A spin-4 Bose gas with collision energies 1, 2, 0, 0, 4: bounds for all particle numbers

N bosons of spin f = 4 share one spatial mode, so each has 9 states. With n_F the number of pairs of total spin F = 0, 2, 4, 6, 8,
H = n₀ + 2 n₂ + 4 n₈.
Bound the ground-state energy E_N for every N, and the energy per pair e = lim 2E_N/N².

Bounds are rounded outwards (lower ones down, upper ones up).

The energy per pair is linear in the fractions x_F of pairs with each F, and any condensate bounds it from above. In one Zeeman state the x_F are squared Clebsch–Gordan coefficients, and the energies are about 4 for |4⟩, 2.133 for |3⟩, 1.723 for |2⟩, 1.999 for |1⟩ and 1.923 for |0⟩. The lowest has x = (0, 0, 45/143, 14/55, 28/65). Among all superpositions of two Zeeman states, the following have the two lowest interior minima. The state √p |3⟩ + √(1 − p) |−3⟩ has (32/15) p² + (32/15) (1 − p)² + (4282/6435) p(1 − p), which is 15869/12870 ≤ 1.234 at p = 1/2. The state √p |2⟩ + √(1 − p) |−2⟩ has at most (112/65) p² + (112/65) (1 − p)² + 1.6039 p(1 − p), which is at most 1.263 at p = 1/2. Varying all 9 amplitudes gives e ≤ 1.137, with x ≈ (0.11111, 0, 0.22844, 0.40404, 0.25641).

For k = 1, …, 8, the rank-k multipole's square, N + 2 Σ R_k(F) n_F with the 6j symbol R_k(F) = 9{4 4 F; 4 4 k}, isn't negative. So G_k = Σ R_k(F) x_F ≥ −1/(N − 1), which tends to 0. Minimizing over the x_F under such conditions bounds e from below. Start from e ≥ 0 at x₄ = 1, and each time impose the violated one that gains most.
1. G₂ = (1540 x₀ + 883 x₂ − 230 x₄ − 791 x₆ + 784 x₈)/1540 is −0.149 there. Imposing G₂ ≥ 0 gives e ≥ 0.129, at x₀ = 23/177 and x₄ = 154/177. In its place, G₁ (which was −0.50) would give no gain, G₄ (which was −0.23) would give no gain and G₅ (which was −0.29) would give no gain.
2. G₁ = (−20 x₀ − 17 x₂ − 10 x₄ + x₆ + 16 x₈)/20 is −0.565 there. Imposing G₁ ≥ 0 gives e ≥ 1.037, at x₀ = 16/81, x₆ = 16/27 and x₈ = 17/81. In its place, G₅ (which was −0.38) would give 0.415 and G₄ (which was −0.073) would give 0.153.
3. G₃ = (−770 x₀ − 167 x₂ + 365 x₄ − 119 x₆ + 196 x₈)/770 is −0.236 there. Imposing G₃ ≥ 0 gives e ≥ 1.136, at x₀ = 1/9, x₄ = 98/429, x₆ = 40/99 and x₈ = 10/39. In its place, G₇ (which was −0.17) would give 1.136.
All 8 now hold. As Σ x_F = 1,
x₀ + 2 x₂ + 4 x₈ = 133/117 + (1067/468) G₂ + (311/156) G₁ + (11/26) G₃ + (349/260) x₂,
so for every N, (133/117) N(N − 1) − (1099/234) N ≤ 2E_N ≤ 1.137 N(N − 1).

Before rounding, the two sides agree within 10⁻⁵, so no condensate beats the best one found by more than that, while the mean over all pair states is 79/45. Unrounded, the best condensate has G₁ ≈ 0, G₂ ≈ 0, G₃ ≈ 0, G₄ ≈ 0.23, G₅ ≈ 0, G₆ ≈ 0.28, G₇ ≈ 0, G₈ ≈ 0.14.

At finite N, the bounds on E_N are:
N | ≥ (same certificate) | ≥ (linear program at this N) | ≤ (diagonalization) | ≤ (condensate)
6 | 2.9 | 2.9 | 9.2 | 17.1
8 | 13.0 | 13.0 | 20.9 | 31.9
9 | 19.7 | 19.7 | 28.8 | 41.0
12 | 46.8 | 46.8 | 58.8 | 75.1
16 | 98.8 | 98.8 | 114.7 | 136.5